The occupation of 20a′ in HSBr from density matrices under an energy cap

HSBr lies in the yz plane, with z pointing from S to Br and H on the +y side. It has S–H = 1.36 Å, S–Br = 2.24 Å and ∠HSBr = 95°. Ĥ is the Coulomb Hamiltonian of 12 electrons (40 more are frozen) in 8 orbitals: 16a′² 17a′² 18a′² 6a″² 19a′² 7a″² of Hartree–Fock (RHF) in cc-pVDZ, and the 2 virtual combinations closest to the STO-3G space. Its rounded integrals define a finite-basis problem, not the continuum one. Energies are in mEh, with totals counted from E(RHF) = −2970.489 Eh. The Fock levels are 16a′ −920 (48% on S), 17a′ −584 (54% on S), 18a′ −497 (51% on Br), 6a″ −477 (61% on Br), 19a′ −425 (88% on Br), 7a″ −373 (59% on S), 20a′ 123 (57% on S) and 21a′ 370 (51% on H). Percentages are uncertified weights of orbitals on atoms and, below, of vectors in excitations i → a of the RHF determinant (only the largest are listed).

ψ is the lowest of 184 ¹A′ states (in Cs), and A is the occupation of 20a′, the number of electrons in that orbital. Operators are projected on these states. Enclose ⟨A⟩ in ψ by semidefinite programs over the 616 elements of the one- and two-electron density matrices, given the electron number N, the spin S and an upper bound U on the energy. Bounds are rounded outwards. Widths are taken from the printed bounds; other table entries, intermediate steps and diagnostics use unrounded values.

The one-electron matrix of A has the rounded eigenvalues 0 (×7), 1. Filling the unrounded ones from either end with 6 pairs gives A₋ = 0 ≤ A ≤ A₊ = 2. Every state has ⟨O†O⟩ ≥ 0 for O ~ aa (D), a†a† (Q) and a†a (G), and ⟨O†O + OO†⟩ ≥ 0 for aaa (T1). For O ~ a†a that keep its spin and spatial symmetry, the eigenstate ψ also obeys 16 Brillouin equations ⟨[Ĥ, O]⟩ = 0 (B) and, being the lowest, stability, ⟨[O†, [Ĥ, O]]⟩ ≥ 0 (St). So ⟨A⟩ lies between the extremes of A over all density matrices that pass these tests and have ⟨Ĥ⟩ ≤ U; no gap is needed. With U = −35.21, from full CI, verified dual solutions give these intervals, whose widths are in units of 0.0462, the distance from RHF's 0 to the uncertified true 0.0462:
conditions | largest block | seconds | energy ≥ | ⟨A⟩ | width
D and occupations ≤ 2 | 24 | 0.20 | −6035 | [A₋, A₊] | 43
DQ | 24 | 0.44 | −66 | [0.00, 0.30] | 6.5
DQG | 40 | 0.92 | −36.5 | [0.027, 0.078] | 1.1
DQG + B | 40 | 0.91 | −36.5 | [0.027, 0.077] | 1.1
DQG + T1 | 94 | 2.5 | −36.00 | [0.030, 0.070] | 0.87
DQG + T1 + B | 94 | 2.6 | −36.00 | [0.030, 0.070] | 0.87

B removes under 3% of the DQG width. It cannot raise the energy bound, since the relaxed set is closed under orbital rotations. T1 takes the distance from that bound to U from 1.29 to 0.79, for which a square-root law predicts a width of 0.051×√(0.79/1.29) ≈ 0.040; it is 0.04. Keeping occupations between 0 and 2, DQG + B gives [0.024, 0.085] without D, [0.01, 0.43] without Q and [0.00, 0.30] without G.

On states of this N and S, with the squares O†O sorted by O's spin, the DQG certificates read, with rounded multipliers, A − 0.027 ⪰ 0.00728(U − Ĥ) + squares, whose mean in ψ includes 49% from singlet G, 23% from triplet G and 15% from singlet Q; and 0.078 − A ⪰ 0.0123(U − Ĥ) + squares, whose mean in ψ includes 43% from singlet G, 25% from singlet Q and 19% from triplet G. DQG's extreme one-electron density matrices (uncertified) differ most in:
element | of A | at the minimum | in ψ | at the maximum
20a′ | 1 | 0.028 | 0.046 | 0.077
18a′ | 0 | 1.979 | 1.964 | 1.942
17a′–20a′ | 0 | 0.014 | 0.022 | 0.033
16a′–20a′ | 0 | 0.013 | 0.021 | 0.028
The minimum has |⟨[Ĥ, O]⟩| = 3.8 for the rotation of 17a′ into 20a′, and a violated doublet T1 condition, led by a(17a′) a(18a′) a(21a′). The maximum has |⟨[Ĥ, O]⟩| = 5.4 for the rotation of 17a′ into 20a′, and a violated doublet T1 condition, led by a(17a′) a(17a′) a(21a′).

Looser caps give these intervals, beside the extremes over genuine states under the same cap:
cap U | all ¹A′ states (uncertified) | DQG | DQG + B | DQG + B + St
none | – | [A₋, A₊] | [A₋, A₊] | [A₋, A₊]
0 (RHF) | [0.00, 0.28] | [A₋, 0.30] | [A₋, 0.30] | [A₋, 0.30]
−34.5 (CISD) | [0.030, 0.066] | [0.023, 0.085] | [0.023, 0.085] | [0.023, 0.085]
−35.21 (full CI) | [0.0450, 0.0475] | [0.027, 0.078] | [0.027, 0.077] | [0.027, 0.077]